Completing the square for H₆⁵⁺ as a twisted trigonal prism

Nuclei 1–3 (charge 1) are at height z = 0.6, 0.6 from the z axis, at azimuths 15°, 135° and 255°; nuclei 4–6 (charge 1) are at height z = −0.6, 0.6 from the z axis, at azimuths −15°, 105° and 225°. They are held fixed. An electron in ℝ³, at distances r₁, …, r₆ from them, has H = −½Δ − 1/r₁ − … − 1/r₆ in atomic units. We bound its ground energy E from below by an inequality that holds point by point.

Bounds are rounded outwards (lower ones down, upper ones up). Gaps, and the percentages of them closed, come from the printed numbers.

For any real vector field F, ‖∇ψ + Fψ‖² ≥ 0 shows that E is at least the infimum of W = V + ½div F − ½|F|², V being H's potential. With unit vectors uᵢ pointing away from the nuclei, div uᵢ = 2/rᵢ. So F = u₁ + u₂ + u₃ + u₄ + u₅ + u₆ cancels V exactly, but reaches |F| = 6 far away and proves only E ≥ −18.

The point group D₃ makes all 6 sites equivalent. The distances are
site | to 1 | to 2 | to 3 | to 4 | to 5 | to 6
1 | 0 | 1.04 | 1.04 | 1.24 | 1.47 | 1.67

Keep those cusps but let F = Σ fᵢuᵢ weaken with tᵢ = rᵢ/(rᵢ + 1). Then V + ½div F = Σ [(fᵢ − Zᵢ)/rᵢ + ½uᵢ·∇fᵢ], Zᵢ being the charges. Tuning the coefficients, and then searching among round ones nearby, gives
f₁ = 1 − 1.5t₁ − 3t₁² + t₁t₂ + 1.5t₁t₃ + 1.5t₁t₄ + 0.5t₁t₅ − 0.5t₁t₆,
and the others by symmetry. Far away every t is 1, so Σ fᵢ = 6×0.5 = 3 and W = −4.5. At some nearer points, in floating point, with W from the two rounded columns before it:
point | all tᵢ | all fᵢ | V + ½div F | ½F² | W
centroid | 0.46 0.46 0.46 0.46 0.46 0.46 | 0.52 0.52 0.52 0.52 0.52 0.52 | −5.203 | 0.000 | −5.203
midway 1–2 | 0.34 0.34 0.47 0.58 0.56 0.60 | 0.79 0.76 0.45 0.29 0.30 0.31 | −4.468 | 0.516 | −4.984
midway 1–4 | 0.38 0.55 0.53 0.38 0.53 0.55 | 0.72 0.34 0.42 0.72 0.42 0.34 | −4.410 | 0.610 | −5.020
midway 1–5 | 0.42 0.47 0.54 0.47 0.42 0.54 | 0.64 0.51 0.37 0.51 0.64 0.37 | −4.718 | 0.442 | −5.160
midway 1–6 | 0.45 0.49 0.44 0.44 0.49 0.45 | 0.53 0.46 0.57 0.57 0.46 0.53 | −5.140 | 0.047 | −5.187
At a nucleus W stays finite, but can depend on the direction of approach: −4.06 ± 0.35 at 1. The lowest value that a search finds is −5.241, at the distances 0.79, 0.79, 0.79, 1.8, 1.8, 1.8 from the nuclei. Points prove nothing between them, so interval arithmetic covers space, up to symmetry, with about 70000 boxes, and proves W ≥ −5.25 in all of them and beyond. Hence E ≥ −5.25.

W is concave in the coefficients, so tuning them is a convex problem. The proved floors below come from unrounded coefficients, tuned with a penalty on their size and a margin far away to spare boxes; the last column is the optimum without those, on sample points and uncertified. If ten million boxes give no proof, the penalty is raised, and the table counts only the last try. Gaps are measured from the top of −5.0518 ≤ E ≤ −5.0505, which 16 Sturmian shells give in 3.2 s.
terms in fᵢ | coefficients | E ≥ | gap/(−E) | boxes | time | optimum
tᵢ | 1 | −7.51 | 49% | 1000 | 0.3 s | −7.48
up to tᵢ² | 2 | −6.92 | 37% | 4000 | 0.4 s | −6.83
up to tᵢ⁴ | 4 | −5.66 | 12% | 40000 | 0.3 s | −5.64
up to tᵢ², tᵢtⱼ | 7 | −5.2 | 3.0% | 100000 | 0.8 s | −5.18
up to tᵢ³, tᵢtⱼ | 8 | −5.111 | 1.2% | 2000000 | 7.4 s | −5.108
up to tᵢ⁴, tᵢtⱼ, tᵢ²tⱼ, tᵢtⱼ² | 19 | −5.075 | 0.49% | 3000000 | 13 s | −5.073

From the optimum −6.83, two more powers of tᵢ close 67% of the gap, and the products tᵢtⱼ instead close 93%. In the second row, 94% of the optimum's Lagrange multipliers sit within 0.05 of {1–6}, where W swings over −5.27 ± 1.57 with the direction. With the products that swing is ± 0.43. Leaving out one product and its symmetric partners lowers the optimum −5.18 to −5.34 for t₁t₂ (1.04 apart) and −5.24 for t₁t₄ (1.24 apart), but widens the fourth row's optimal gap by under a fifth for t₁t₅ (1.47 apart) or t₁t₆ (1.67 apart).